Quantum Max Cut on a graph with 8 vertices and 13 edges

On 8 qubits, hᵢⱼ = (1 − SWAPᵢⱼ)/2 projects on a singlet. Bound the top eigenvalue λ of Σ hᵢⱼ over the 13 edges 1–2, 1–3, 1–4, 2–3, 2–4, 3–4, 4–5, 5–6, 5–7, 5–8, 6–7, 6–8, 7–8.

Bounds are rounded outwards (lower ones down, upper ones up). Percentages come from the printed bounds, and the share of λ that the matching achieves is rounded down.

Any state's score bounds λ from below. A maximum cut, {1,4,7,8} | {2,3,5,6}, misses 1–4, 2–3, 5–6, 7–8, and scores 9/2 as a product state. Singlets on the matching 1–4, 2–3, 5–8, 6–7 leave 1/4 on the other edges, and score 4 + 9/4 = 6.25.

From above, a star of d edges has Σh ≤ (d+1)/2, so the positive parts of 2⟨h⟩ − 1 form a fractional matching. Its dual, yᵢ + yⱼ ≥ 1 with y = 1/2 on every vertex, gives λ ≤ (13 + 4)/2 = 8.5.

Squares of Hermitian operators are nonnegative, and expand by h² = h and {hᵢⱼ, hᵢₖ} = (hᵢⱼ + hᵢₖ − hⱼₖ)/2. Images are under the 72 symmetries generated by (2 3), (7 8), (6 7), (1 2) and (1 6)(2 7)(3 8)(4 5).
  (5 − 3(h₁₄ + h₂₄ + h₃₄) − h₄₅)² = 25 − 10.5(h₁₄ + h₂₄ + h₃₄) − 4.5(h₄₅ + h₁₂ + h₁₃ + h₂₃) − 1.5(h₁₅ + h₂₅ + h₃₅), weight 8, 2 images
  (7 − 4(h₁₄ + h₂₄ + h₃₄) − 2h₄₅)² = 49 − 20(h₁₄ + h₂₄ + h₃₄) − 12h₄₅ − 8(h₁₂ + h₁₃ + h₂₃) − 4(h₁₅ + h₂₅ + h₃₅), weight 3, 2 images
  (3 − 2(h₁₂ + h₁₃ + h₂₃))² = 9 − 6(h₁₂ + h₁₃ + h₂₃), weight 14, 2 images
The weighted sum is ≥ 0, with constant 2×8×25 + 2×3×49 + 2×14×9 = 946. Dropping non-edges, each coefficient of −h should reach 144:
  1–2, 1–3, 2–3, 6–7, 6–8, 7–8: 8×4.5 + 3×8 + 14×6 = 144
  1–4, 2–4, 3–4, 5–6, 5–7, 5–8: 8×10.5 + 3×20 = 144
  4–5: 2×8×4.5 + 2×3×12 = 144
So λ ≤ 946/144 < 6.5695.

Diagonalization certifies 6.36602 ≤ λ ≤ 6.36603. Measured from the lower end, the stars are 34% off and these squares 3.2%. At level k of a hierarchy, a semidefinite program finds the best sum of squares of degree-k polynomials in Paulis or swaps:
  Pauli level 1 (5 moments): λ ≤ 7.0001, 10% off
  swap level 1 (19 moments): λ ≤ 6.36603, <0.001% off
  Pauli level 2 (19 moments): λ ≤ 6.36603, <0.001% off
  swap level 1 plus products of two edges (30 moments): λ ≤ 6.36603, <0.001% off

Total spin 4 scores 0. For each lower total spin S, the top eigenvalue, and its bound from swap level 1 with ⟨hS²⟩ = S(S+1)⟨h⟩ imposed:
  S = 3, irrep [7,1], dimension 8 − 1 = 7: x/2 ≈ 2.823, where x² − 6x + 2 = 0; bound 2.827
  S = 2, irrep [6,2], dimension 28 − 8 = 20: x/2 ≈ 4.543, where x³ − 20x² + 128x − 262 = 0; bound 4.741
  S = 1, irrep [5,3], dimension 56 − 28 = 28: x/2 ≈ 5.707, where x² − 20x + 98 = 0; bound 5.913
  S = 0, irrep [4,4], dimension 70 − 56 = 14: x/2 ≈ 6.366, where x² − 22x + 118 = 0; bound 6.367
Only S = 0 has a bound reaching λ.

By the printed squares alone, the matching achieves 6.25/6.5695 ≥ 95.1% of λ.